Ising trigonal bipyramid of five spins with a mode that stretches two bonds

With Pauli matrices X, Y, Z, and no cut-off on the quanta, whose energy is the unit,
H = h + a†a + gV(a + a†), g = 0.4,
h = 0.5(X₁ + X₂ + X₃ + X₄ + X₅) + Z₁Z₂ + Z₁Z₃ + Z₁Z₄ + Z₁Z₅ + Z₂Z₃ + Z₂Z₄ + Z₂Z₅ + Z₃Z₄ + Z₃Z₅,
V = Z₁Z₃ + Z₂Z₅.
Enclose the lowest energy E.

Bounds are rounded outwards (lower ones down, upper ones up). Gaps come from the printed numbers.

h has the lowest level −4.240. With |A|² = A†A, dropping |a + gV|² leaves h − 0.16V² ≥ −4.658, where
V² = 2 + 2Z₁Z₂Z₃Z₅.
The bound ignores the commutators
C = [h, V] = −i(Y₁Z₃ + Z₁Y₃ + Y₂Z₅ + Z₂Y₅),
D = [V, C] = −2(X₁ + X₂ + X₃ + X₅),
C†C = 4 + 2(X₁X₃ + X₂X₅) + 2(Y₁Y₂Z₃Z₅ + Y₁Z₂Z₃Y₅ + Z₁Y₂Y₃Z₅ + Z₁Z₂Y₃Y₅).

Eigenstates have ⟨[H, Va]⟩ = ⟨(C − V)a − gV²⟩ = 0. Adding cg times this and its adjoint turns the square into |a + g(1 − c)V − gcC|², and leaves h − g²[(1 + c²)V² − c(1 − c)D + c²C†C]. Its lowest level, a lower bound on E for any c, is at least −4.593 at c = 0.1, −4.576 at 0.15, −4.569 at 0.2, −4.573 at 0.25 and −4.587 at 0.3 (near the best of eleven values tried, 20 ms in all). For c = 0.2 the operator is
h − 0.1664V² + 0.0256D − 0.0064C†C = −0.3584 + 0.4488(X₁ + X₂ + X₃ + X₅) + 0.5X₄ + Z₁Z₂ + Z₁Z₃ + Z₁Z₄ + Z₁Z₅ + Z₂Z₃ + Z₂Z₄ + Z₂Z₅ + Z₃Z₄ + Z₃Z₅ − 0.0128(X₁X₃ + X₂X₅) − 0.0128(Y₁Y₂Z₃Z₅ + Y₁Z₂Z₃Y₅ + Z₁Y₂Y₃Z₅ + Z₁Z₂Y₃Y₅) − 0.3328Z₁Z₂Z₃Z₅.

The adiabatic bound works with the coordinate q = (a + a†)/2 instead. The zero-point energy of an oscillator of frequency κ gives a†a ≥ (1 − κ²)q² − (1 − κ)/2, and what is left can be minimized at each q. The lowest level of h + 0.8qV is concave in q, so it lies above its chords, and its slope is at most 1.6 in size. At q = −1, −0.8, …, 1 it is at least −5.045, −4.779, −4.538, −4.345, −4.236, −4.241, −4.347, −4.52, −4.734, −4.975, −5.234. With κ = 0.45 the worst piece is −4.011 − 1.205q + 0.7975q² − 0.275, at q ≈ 0.755, so E ≥ −4.742. A finer and wider grid gives −4.740 at κ = 0.45, and a coherent state at q = 0.55 gives E ≤ −4.374.

Ritz gives −4.422 with 1 quantum, −4.467 with 2 and −4.48017 with 4. From below, E ≥ x if every 32×32 pivot Fₙ = h + n − x − (n + 1)g²VFₙ₊₁⁻¹V is positive, where a completed square shows Fₙ ≥ n/2 for large n. With that and Ritz at 16 quanta, E is in [−4.4804517, −4.4804516] (90 ms). Relative to the shift from h's level (≈ 0.240) the gaps are 74% (square), 37% (commutator) and 108% (adiabatic).

uncertified means | h | V² | D | C†C
lowest level at c = 0 | −4.20 | 2.83 | 5.36 | 4.42
at c = 0.2 | −4.19 | 2.89 | 5.20 | 4.37
Ritz state, with ⟨a†a⟩ ≈ 0.22 | −4.10 | 2.86 | 4.84 | 5.57

As g varies, with the lower bounds on the left:
g | square | commutator (c) | adiabatic (κ) | E | coherent state
0.1 | −4.265 | −4.259 (0.2) | −4.299 (0.92) | [−4.253, −4.252] | −4.241
0.2 | −4.338 | −4.314 (0.2) | −4.398 (0.8) | [−4.291, −4.290] | −4.248
0.3 | −4.466 | −4.414 (0.2) | −4.540 (0.6) | [−4.362, −4.361] | −4.275
0.4 | −4.658 | −4.569 (0.2) | −4.740 (0.45) | [−4.481, −4.480] | −4.374
0.6 | −5.268 | −5.110 (0.2) | −5.384 (0.2) | [−4.979, −4.978] | −4.933
0.8 | −6.219 | −6.037 (0.15) | −6.400 (0.1) | [−5.942, −5.941] | −5.924